CH₃ torsion in methanethiol: the A–E splitting

The CH₃ group of methanethiol (SMILES CS) turns about its C–S bond. In cm⁻¹, on 2π-periodic functions,

H = −14.8 d²/dφ² + V, V = 431(1 − cos 3φ)/2 − 3(1 − cos 6φ)/2.

V was fitted to CCSD(T)/def2-TZVPP energies along a relaxed scan, and F = 14.8 comes from the reduced moment of inertia; the rounded numbers define H.

H mixes the waves exp(imφ) only within a class of m modulo 3. Let E_A and E_E be the lowest levels for m ≡ 0 and m ≡ 1, and bound δ = E_E − E_A. All claims are about this model, not about experiment.

Bounds, including derived ones, are rounded outwards (lower ones down, upper ones up). Widths, ratios and the difference of two Ritz values come from the printed numbers.

With c = cos 3φ, V = 212.5 − 215.5c + 3c² ≥ 0. The positive function exp(bc) has local energy Hψ/ψ = V + 133.2(bc − b²(1 − c²)). At b = 0.76 that is 135.5637 − 114.268c + 79.93632c², least at c = 0.715, so by Barta's inequality both levels are at least 94.7.

In plane waves the diagonal is 14.8m² + 214, and m is coupled to m ± 3 by −107.75 and to m ± 6 by 0.75. For E_E keep the 3 waves m = −2, 1, 4, whose diagonal entries are 273.2, 228.8, 450.8. The lowest eigenvector of this block is about (0.553, 0.793, 0.256), and gives E_E ≤ 119.0.

Since V ≥ 0 and E_E ≤ 119, on the omitted waves H − E_E is at least the diagonal matrix 14.8m² − 119, which is 251 at m = −5, 606.2 at m = 7, 828.2 at m = −8 and 1361 at m = 10, and larger beyond. Eliminating them (a Schur complement) therefore takes at most Σₘ H_am H_mb/(14.8m² − 119) from the block, as a matrix in a and b. The corners lose 107.75²/251 + 0.75²/828.2 = 46.256 at m = −2 and 107.75²/606.2 + 0.75²/1361 = 19.153 at m = 4; the off-diagonal entries beside them lose −0.322 and −0.133, and the diagonal loses 0.00317 at m = 1. With 101.8 subtracted from its diagonal, the lowered block has the positive pivots 125.1, 34.78, 0.80. So E_E ≥ 101.8.

Keeping more waves of least |m| in each class gives:

waves | E_A | E_E | δ | width/final δ | time
1 | ≤ 214.0 | ≤ 228.9 | no bound | – | 2 ms
3 | [105.98, 114.53] | [101.8, 119.0] | [−13, 14] | 27 | 10 ms
5 | [108.949, 109.038] | [109.91, 110.17] | [0.87, 1.23] | 0.36 | 20 ms
7 | [108.96418, 108.96447] | [109.9668, 109.9680] | [1.0023, 1.0039] | 0.0016 | 30 ms
9 | [108.964212, 108.964213] | [109.966980, 109.966983] | [1.002767, 1.002771] | 4.0×10⁻⁶ | 50 ms

With 1 wave the omitted floor, 133.2 at |m| = 3, is not above the rounded upper bound 214, so E_A has no Schur bound. Barta's bound misses E_A by 14, or 14 times δ, and the Schur bound overtakes it with 3 waves. The two levels' brackets separate with 5 waves. The difference of two Ritz values is no bound: with 3 waves it is 4.5. For methanethiol the splitting is 30.062 to 30.063 GHz, 0.0678 of the free rotor's value 14.8 cm⁻¹.

Changing one thing at a time:

change | waves | E_A | δ | lower end/1.002767
CD₃ (F = 12.2) | 9 | [100.01, 100.02] | [0.4704, 0.4705] | 0.469
CT₃ (F = 11.3) | 9 | [96.612, 96.613] | [0.3412, 0.3413] | 0.340
cos 6φ term dropped | 9 | [110.05, 110.06] | [0.993141, 0.993146] | 0.990
coefficient 431 lowered to 370 | 9 | [99.708, 99.709] | [1.489, 1.490] | 1.48
coefficient 431 raised to 500 | 9 | [118.54, 118.55] | [0.6534, 0.6535] | 0.652

Without the term in cos 6φ H is Mathieu's operator with q = 431/133.2 ≈ 3.23574. The deep-well formula 799.2·√(2/π)·q^(3/4)·exp(−4√q) gives 1.154, which is 1.16 times the certified 0.993141.

Gaps and ratios use the printed bounds unless stated. Intermediate decimals and uncertified values are each rounded from full precision. The final splitting is the row with 9 waves.